Moment bounds for a ligand-centred triangle of ions of spin 3/2, 1/2 and 1/2, with a hole

The cluster has seven orbitals and eight electrons, with model parameters in eV:
- ion A: orbitals d₁, d₂ and d₃ at ε = −6.8; U = 4, J = 0.8
- ions B and C: orbital d₁ at ε = −2; U = 4
- ligand L: orbitals x and y at ε = 0; no interaction
Each atom has Σ εᵢnᵢ + U Σ nᵢ↑nᵢ↓, plus Kanamori's (U − 5J/2)nᵢnⱼ − 2J Sᵢ·Sⱼ + J(c†ᵢ↑c†ᵢ↓cⱼ↓cⱼ↑ + h.c.) for each pair of its orbitals. The hopping −t Σσ (c†ᵢσ cⱼσ + h.c.) has t = 0.6 for A(d₁)–L(x); t = −0.3 for B(d₁)–L(x) and C(d₁)–L(x); t = 0.52 for B(d₁)–L(y); t = −0.52 for C(d₁)–L(y).

E(S) is this finite model's lowest energy with total spin S, measured from −19.6 eV, the rounded minimum without hopping. Do high-degree operators on single atoms or bilinears between atoms give the better lower bound?

Bounds are rounded outwards (lower ones down, upper ones up). Gaps and percentages come from the printed numbers, and those marked ≤ are rounded up.

Writing n(s) for n electrons with spin s, the interacting atoms have these lowest energies at and near their fillings:
- A: 2(0) at −10.4; 2(1) at −12; 3(1/2) at −13.2; 3(3/2) at −15.6; 4(0) at −12; 4(1) at −13.6
- B and C: 0(0) at 0; 1(1/2) at −2; 2(0) at 0

Without hopping, a lowest state has 3(3/2) on A, 1(1/2) on B, 1(1/2) on C and 3(1/2) on L, at −15.6 − 2 − 2. With it, numerical eigenvectors give E(0) ≤ −0.5946, E(1) ≤ −1.0137, E(2) ≤ −0.9328 and E(3) ≤ −0.2412. For certified lower bounds we minimize ⟨H⟩ over symmetric moments that make ⟨X†Y⟩ positive semidefinite for X and Y in one list for the whole cluster, in a state annihilated by Σnᵢ − 8, by the total Sᶻ − S and S⁺, and by operators that lead to an impossible sector. The list always has 1, c, c† and the bilinears within each atom.

One route adds the bilinears between atoms, which gives the D, Q and G conditions. The other makes each interacting atom's density matrix positive, and adds the spin-½ parts of its cubic operators c†cc and quintic ones c†c†ccc, with adjoints, in which just one orbital, a hopping one, appears an odd number of times. For example, with A's orbitals numbered in order, the commutator of c₁↑ with that atom's energy is −6.8c₁↑ + 4n₁↓c₁↑ + 1.6n₂↑c₁↑ + 2.4n₂↓c₁↑ − 0.8S⁻₂c₁↓ + 0.8c†₁↓c₂↓c₂↑ + 1.6n₃↑c₁↑ + 2.4n₃↓c₁↑ − 0.8S⁻₃c₁↓ + 0.8c†₁↓c₃↓c₃↑. Spin dressing adds Sᶻc↑ + S⁻c↓, with an ion's spin and another atom's hopping electron.

constraints | moments for each S | seconds | E(0) ≥ | E(1) ≥ | E(2) ≥ | gap/|E(1)|
atomic density matrices | 103, 207, 207 | 0.4 | −2.547 | −2.367 | −1.941 | 134%
those + cubic | 136, 273, 273 | 0.9 | −1.377 | −1.360 | −1.123 | 34%
those + cubic + quintic | 196, 393, 393 | 1.4 | −1.375 | −1.358 | −1.122 | 34%
DQG | 240, 583, 583 | 2.1 | −0.6357 | −1.0318 | −0.9329 | 1.8%
DQG + atomic density matrices | 259, 621, 621 | 3.8 | −0.6351 | −1.0314 | −0.9329 | 1.7%
both routes | 328, 759, 759 | 5.8 | −0.6102 | −1.0284 | −0.9329 | 1.5%
both + spin dressing | 547, 1241, 1241 | 14 | −0.5969 | −1.0205 | −0.9329 | 0.67%

For the triplet, which hopping takes down to −1.01 eV, the atomic route leaves 19 times the gap that DQG does. The trial states put the quintet 80.9 meV above the triplet, and the table proves at least 80.8 meV. These are some uncertified optimal moments for S = 1, each rounded on its own, where a hop is Σσ (c†c + h.c.).

mean of | first row | with cubic | DQG | last row | trial state, symmetrized
electrons in A(d₁) | 1.000 | 1.092 | 1.077 | 1.075 | 1.075
electrons in A(d₂) | 1.000 | 1.000 | 1.000 | 1.000 | 1.000
electrons in B(d₁) | 1.000 | 1.070 | 1.039 | 1.038 | 1.038
electrons in C(d₁) | 1.000 | 1.070 | 1.039 | 1.038 | 1.038
electrons in L(x) | 1.560 | 1.493 | 1.597 | 1.622 | 1.611
electrons in L(y) | 1.440 | 1.274 | 1.247 | 1.227 | 1.239
spin squared on A | 3.707 | 3.561 | 3.577 | 3.585 | 3.587
spin squared on B | 0.750 | 0.653 | 0.649 | 0.648 | 0.648
spin squared on C | 0.750 | 0.653 | 0.649 | 0.648 | 0.648
hop A(d₁)–L(x) | 1.212 | 0.941 | 0.725 | 0.692 | 0.692
hop B(d₁)–L(x) | −0.587 | −0.638 | −0.491 | −0.489 | −0.504
hop B(d₁)–L(y) | 1.270 | 1.097 | 1.004 | 1.012 | 0.998
hop C(d₁)–L(x) | −0.587 | −0.638 | −0.491 | −0.489 | −0.504
spin product of A and B | −0.583 | −0.476 | −0.512 | −0.551 | −0.529

Scaling every hopping changes the comparison as follows.

S | factor | E(S) ≤ | with cubic | gap | DQG | gap
0 | 0.25 | −0.0400 | −0.1166 | 192% | −0.0436 | 9.0%
0 | 0.5 | −0.1574 | −0.430 | 173% | −0.1708 | 8.5%
0 | 2 | −2.0290 | −3.692 | 82% | −2.1250 | 4.7%
0 | 4 | −6.8953 | −8.878 | 29% | −7.007 | 1.6%
1 | 0.25 | −0.0754 | −0.1164 | 54% | −0.0777 | 3.1%
1 | 0.5 | −0.2880 | −0.428 | 49% | −0.2951 | 2.5%
1 | 2 | −3.1496 | −3.646 | 16% | −3.1734 | 0.76%
1 | 4 | −8.4635 | −8.792 | 3.9% | −8.4775 | 0.17%
2 | 0.25 | −0.071729 | −0.1136 | 58% | −0.071731 | ≤0.01%
2 | 0.5 | −0.27191 | −0.393 | 45% | −0.27192 | ≤0.01%
2 | 2 | −2.73030 | −2.952 | 8.1% | −2.73033 | ≤0.01%
2 | 4 | −6.85505 | −7.044 | 2.8% | −6.85507 | ≤0.01%